Which excitation classes a density-matrix bound needs: singlet H₂BAl, (6e, 8o)

The model geometry, chosen for the singlet, is planar C2v, with these bond lengths in Å: Al–B 2.24; each B–H 1.22. Angle: H1–B–H2 113°. H is the Coulomb Hamiltonian of 6 electrons in the 8 natural orbitals of a ¹A₁ CASSCF/def2-SVP solution, with 7 inner orbitals (5 a₁, 1 b₁, 1 b₂) kept full. This finite model is defined by its integrals in double precision, and its lower bounds say nothing about the continuum.

Orbitals (C2v labels; main atomic weights):
1 (b₂): σ(B–H); B 2p 50%, H 1s 49%
2 (a₁): σ(B–H); H 1s 51%, B 2s 26%
3 (a₁): on Al; Al 3s 74%, Al 3p 24%
4 (b₁): Al 3pπ
5 (b₂): Al 3p
6 (a₁): σ*(B–H); H 1s 47%, B 2s 34%
7 (b₂): σ*(B–H); H 1s 49%, B 2p 46%
8 (b₁): B 2pπ

The determinant Φ with occupations |22200000⟩ lies at −267.5786 hartree. E is H's lowest singlet eigenvalue, in millihartree (mEh) from there, and −E will be called the correlation energy. If operators are sorted by whether each index is filled or empty in Φ, which classes tighten the lower bound?

Energy bounds are rounded outwards (lower ones down, upper ones up). The gaps and percentages that follow come from the printed numbers.

⟨H⟩ is linear in the one- and two-electron density matrices (the moments), so its minimum under conditions that every state obeys is a lower bound, here certified in interval arithmetic. The minimizing moments are called the optimum. With annihilators a, occupations n = a†a and their total N, ⟨B†B⟩ ≥ 0 for any linear combination B of monomials aa (D), a†a† (Q) or a†a (G). For aaa (T1) or a†aa (T2), the three-electron terms cancel in ⟨B†B + BB†⟩ ≥ 0. The moments are spin-invariant, and obey the sum rules ⟨X(N − 6)⟩ = ⟨XS_z⟩ = 0 for X = 1 or a†a.

Full CI (326 ¹A₁ functions) gives a state Ψ with the leading weights |22200000⟩ 0.916, |22020000⟩ 0.032, |22002000⟩ 0.031, |11200110⟩ 0.0069, |02200020⟩ 0.0034, |20200200⟩ 0.0027 and occupations 1.980, 1.979, 1.870, 0.066, 0.064, 0.018, 0.017, 0.006. Ψ proves E ≤ −62.2940 and is numerically exact, so a lower bound's gap to that is its own slack. DQG gives E ≥ −64.51 in 0.1 s, a gap of 2.216 mEh, or 3.6% of the correlation energy.

Write o for an annihilator on the filled orbitals 1, 2 and 3, and v for one on the empty 4, 5, 6, 7 and 8. The column Φ has ⟨B†B⟩, or ⟨B†B + BB†⟩, in Φ for a monomial B on distinct spin orbitals. Moments are uncertified. Barring one class of monomials from the B of DQG gives:
class | monomials | Φ | E ≥ without it | factor on the gap
oo (D) | C(6,2) = 15 | 1 | −71.94 | ×4.35
ov (D) | 6×10 = 60 | 0 | −66.53 | ×1.91
vv (D) | C(10,2) = 45 | 0 | −72.45 | ×4.58
o†o† (Q) | C(6,2) = 15 | 0 | −65.53 | ×1.46
o†v† (Q) | 6×10 = 60 | 0 | −64.67 | ×1.07
v†v† (Q) | C(10,2) = 45 | 1 | −65.53 | ×1.46
o†o (G) | 6×6 = 36 | 0 | −109.4 | ×21.3
o†v (G) | 6×10 = 60 | 0 | −89.5 | ×12.3
v†o (G) | 10×6 = 60 | 1 | −87.0 | ×11.1
v†v (G) | 10×10 = 100 | 0 | −109.8 | ×21.4

Without vv, the optimum violates D, for example on orbitals 3 [on Al] and 4 [Al 3pπ]. Take B₁ = a₃↓a₃↑ and B₂ = a₄↓a₄↑.
rounded mean of | Ψ | optimum
B₁†B₁ = n₃↑n₃↓ | 0.935 | 0.922
B₂†B₂ = n₄↑n₄↓ | 0.033 | 0.008
B₁†B₂ = a†₃↑a†₃↓a₄↓a₄↑ | −0.176 | −0.189
For B = B₁ + 4B₂, the last column gives ⟨B†B⟩ = 0.922 + 16×0.008 − 8×0.189 = −0.462, against 0.055 in Ψ.

Without v†v†, the optimum violates Q, for example on orbitals 1 [σ(B–H)] and 7 [σ*(B–H)]. Take B₁ = a†₇↑a†₇↓ and B₂ = a†₁↑a†₁↓.
rounded mean of | Ψ | optimum
B₁†B₁ = (1−n₇↑)(1−n₇↓) = 1 − n₇↑ − n₇↓ + n₇↑n₇↓ | 0.9880 | 0.9884
B₂†B₂ = (1−n₁↑)(1−n₁↓) = 1 − n₁↑ − n₁↓ + n₁↑n₁↓ | 0.0061 | 0.0029
B₁†B₂ = a₇↓a₇↑a†₁↑a†₁↓ = a†₁↑a†₁↓a₇↓a₇↑ | −0.0601 | −0.0723
In the last column the cross term's size exceeds the Cauchy–Schwarz limit √(0.9884×0.0029) = 0.0535. For B = B₁ + 10B₂, ⟨B†B⟩ = 0.9884 + 100×0.0029 − 20×0.0723 = −0.1676, against 0.3960 in Ψ.

Without v†v, the optimum violates G, for example on orbitals 1 [σ(B–H)], 4 [Al 3pπ], 5 [Al 3p] and 8 [B 2pπ]. Take B₁ = a†₈↑a₄↓ and B₂ = a†₁↑a₅↓.
rounded mean of | Ψ | optimum
B₁†B₁ = n₄↓(1−n₈↑) = n₄↓ − n₄↓n₈↑ | 0.033 | 0.094
B₂†B₂ = (1−n₁↑)n₅↓ = n₅↓ − n₁↑n₅↓ | 0.000 | 0.018
B₁†B₂ = a†₄↓a₈↑a†₁↑a₅↓ = a†₁↑a†₄↓a₈↑a₅↓ | 0.000 | 0.149
In the last column the cross term's size exceeds the Cauchy–Schwarz limit √(0.094×0.018) = 0.041. For B = B₁ − B₂, ⟨B†B⟩ = 0.094 + 0.018 − 2×0.149 = −0.186, against 0.033 in Ψ.

Now add one three-index class to DQG. An eigenvalue is the least value of a condition's mean square over B with coefficients of norm 1, here at the DQG optimum (– if above −10⁻⁵).
class | monomials | Φ | eigenvalue | E ≥ | gap closed
ooo (T1) | C(6,3) = 20 | 1 | – | −64.51 | 0%
oov (T1) | C(6,2)×10 = 150 | 0 | −0.0011 | −64.43 | 3.6%
ovv (T1) | 6×C(10,2) = 270 | 0 | −0.0020 | −64.001 | 23%
vvv (T1) | C(10,3) = 120 | 1 | – | −64.51 | 0%
o†oo (T2) | 6×C(6,2) = 90 | 0 | −0.0023 | −64.38 | 5.9%
o†ov (T2) | 6×6×10 = 360 | 0 | −0.0025 | −63.681 | 37%
o†vv (T2) | 6×C(10,2) = 270 | 1 | – | −64.51 | 0%
v†oo (T2) | 10×C(6,2) = 150 | 1 | – | −64.51 | 0%
v†ov (T2) | 10×6×10 = 600 | 0 | −0.0015 | −64.019 | 22%
v†vv (T2) | 10×C(10,2) = 450 | 0 | −0.0015 | −64.39 | 5.4%

Within o†ov, the DQG optimum violates T2, for example on orbitals 1, 2 [σ(B–H)], 3 [on Al] and 6, 7 [σ*(B–H)]. Take B₁ = a†₃↓a₇↑a₂↑ and B₂ = a†₃↓a₆↑a₁↑ (braces are anticommutators).
rounded mean of | Ψ | DQG
{B₁†, B₁} = n₂↑(1−n₃↓)n₇↑ + (1−n₂↑)n₃↓(1−n₇↑) = n₃↓ − n₂↑n₃↓ + n₂↑n₇↑ − n₃↓n₇↑ | 0.0078 | 0.0064
{B₂†, B₂} = n₁↑(1−n₃↓)n₆↑ + (1−n₁↑)n₃↓(1−n₆↑) | 0.0060 | 0.0021
{B₁†, B₂} = [(1−n₃↓) + n₃↓]a†₂↑a†₇↑a₆↑a₁↑ = a†₂↑a†₇↑a₆↑a₁↑ | 0.0053 | 0.0055
In the last column the cross term's size exceeds the Cauchy–Schwarz limit √(0.0064×0.0021) = 0.0037. For B = B₁ − B₂, ⟨B†B + BB†⟩ = 0.0064 + 0.0021 − 2×0.0055 = −0.0025, against 0.0032 in Ψ. Alone, this 2×2 block gains next to nothing.

Two classes in the same B also bring their cross terms. The best six of the 21 pairs within T1 or T2:
pair | their separate shares | E ≥ | gap closed
o†ov with v†vv | 37% and 5.4% | −63.095 | 64%
o†ov with v†ov | 37% and 22% | −63.145 | 62%
o†oo with v†ov | 5.9% and 22% | −63.403 | 50%
o†ov with v†oo | 37% and 0% | −63.552 | 43%
o†oo with o†ov | 5.9% and 37% | −63.585 | 42%
o†ov with o†vv | 37% and 0% | −63.679 | 38%

Across o†ov and v†vv, the DQG optimum violates T2, for example on orbitals 1, 2 [σ(B–H)], 4 [Al 3pπ] and 6, 7 [σ*(B–H)]. Take B₁ = a†₇↑a₆↑a₄↑, B₂ = a†₇↓a₆↓a₄↑, B₃ = a†₁↓a₄↑a₂↓ and B₄ = a†₁↑a₄↑a₂↑.
rounded mean of | Ψ | DQG
{B₁†, B₁} = n₄↑n₆↑(1−n₇↑) + (1−n₄↑)(1−n₆↑)n₇↑ = n₇↑ + n₄↑n₆↑ − n₄↑n₇↑ − n₆↑n₇↑ | 0.0082 | 0.0074
{B₂†, B₂} = n₄↑n₆↓(1−n₇↓) + (1−n₄↑)(1−n₆↓)n₇↓ | 0.0082 | 0.0073
{B₃†, B₃} = (1−n₁↓)n₂↓n₄↑ + n₁↓(1−n₂↓)(1−n₄↑) | 0.0102 | 0.0050
{B₄†, B₄} = (1−n₁↑)n₂↑n₄↑ + n₁↑(1−n₂↑)(1−n₄↑) | 0.0102 | 0.0047
{B₁†, B₂} = −[n₄↑ + (1−n₄↑)]a†₆↑a†₇↓a₇↑a₆↓ = −a†₆↑a†₇↓a₇↑a₆↓ | 0.0036 | 0.0033
{B₁†, B₃} = −[n₄↑ + (1−n₄↑)]a†₁↓a†₆↑a₇↑a₂↓ = −a†₁↓a†₆↑a₇↑a₂↓ | −0.0045 | −0.0050
{B₁†, B₄} = −[n₄↑ + (1−n₄↑)]a†₁↑a†₆↑a₇↑a₂↑ = −a†₁↑a†₆↑a₇↑a₂↑ | −0.0053 | −0.0055
{B₂†, B₃} = −[n₄↑ + (1−n₄↑)]a†₁↓a†₆↓a₇↓a₂↓ = −a†₁↓a†₆↓a₇↓a₂↓ | −0.0053 | −0.0055
{B₂†, B₄} = −[n₄↑ + (1−n₄↑)]a†₁↑a†₆↓a₇↓a₂↑ = −a†₁↑a†₆↓a₇↓a₂↑ | −0.0045 | −0.0050
{B₃†, B₄} = −[n₄↑ + (1−n₄↑)]a†₁↑a†₂↓a₂↑a₁↓ = −a†₁↑a†₂↓a₂↑a₁↓ | 0.0037 | 0.0023
For B = B₁ + B₂ + B₃ + B₄, the last column gives ⟨B†B + BB†⟩ = 0.0074 + 0.0073 + 0.0050 + 0.0047 + 2×0.0033 − 2×0.0050 − 2×0.0055 − 2×0.0055 − 2×0.0050 + 2×0.0023 = −0.0064, against 0.0122 in Ψ. Alone, this 4×4 block gains next to nothing.

Across o†ov and v†ov, the DQG optimum violates T2, for example on orbitals 1, 2 [σ(B–H)], 3 [on Al] and 5 [Al 3p]. Take B₁ = a†₂↓a₅↑a₃↓ and B₂ = a†₅↓a₅↑a₁↓.
rounded mean of | Ψ | DQG
{B₁†, B₁} = (1−n₂↓)n₃↓n₅↑ + n₂↓(1−n₃↓)(1−n₅↑) = n₂↓ − n₂↓n₃↓ − n₂↓n₅↑ + n₃↓n₅↑ | 0.0327 | 0.0303
{B₂†, B₂} = n₁↓n₅↑(1−n₅↓) + (1−n₁↓)(1−n₅↑)n₅↓ | 0.0001 | 0.0000
{B₁†, B₂} = −[n₅↑ + (1−n₅↑)]a†₃↓a†₅↓a₂↓a₁↓ = −a†₃↓a†₅↓a₂↓a₁↓ | 0.0000 | −0.0039
In the last column B₂ has a mean square of about zero, which by Cauchy–Schwarz leaves no room for such a cross term. For B = B₁ + 5B₂, ⟨B†B + BB†⟩ = 0.0303 + 25×0.0000 − 10×0.0039 = −0.0087, against 0.0352 in Ψ. Alone, this 2×2 block gains next to nothing.

From the best pair, classes are added according to the eigenvalue that they expose at the last optimum.
added | eigenvalue | spin-adapted operators | E ≥ | gap over −E | DQG gap closed | seconds
o†ov, v†vv | −0.0036 | 310 | −63.095 | 1.3% | 64% | 0.3
v†oo | −0.0063 | 370 | −62.701 | 0.65% | 82% | 0.3
v†ov | −0.0013 | 595 | −62.4361 | 0.23% | 94% | 0.8
o†oo | −0.00013 | 631 | −62.3798 | 0.14% | 96% | 1
o†vv | −0.00012 | 736 | −62.3121 | 0.029% | 99.2% | 1.2
ooo, oov, ovv, vvv | not calculated | 960 | −62.3104 | 0.026% | 99.3% | 1.3

With 32% of the operators, o†ov and v†vv bring 64% of what all of T1 and T2 bring.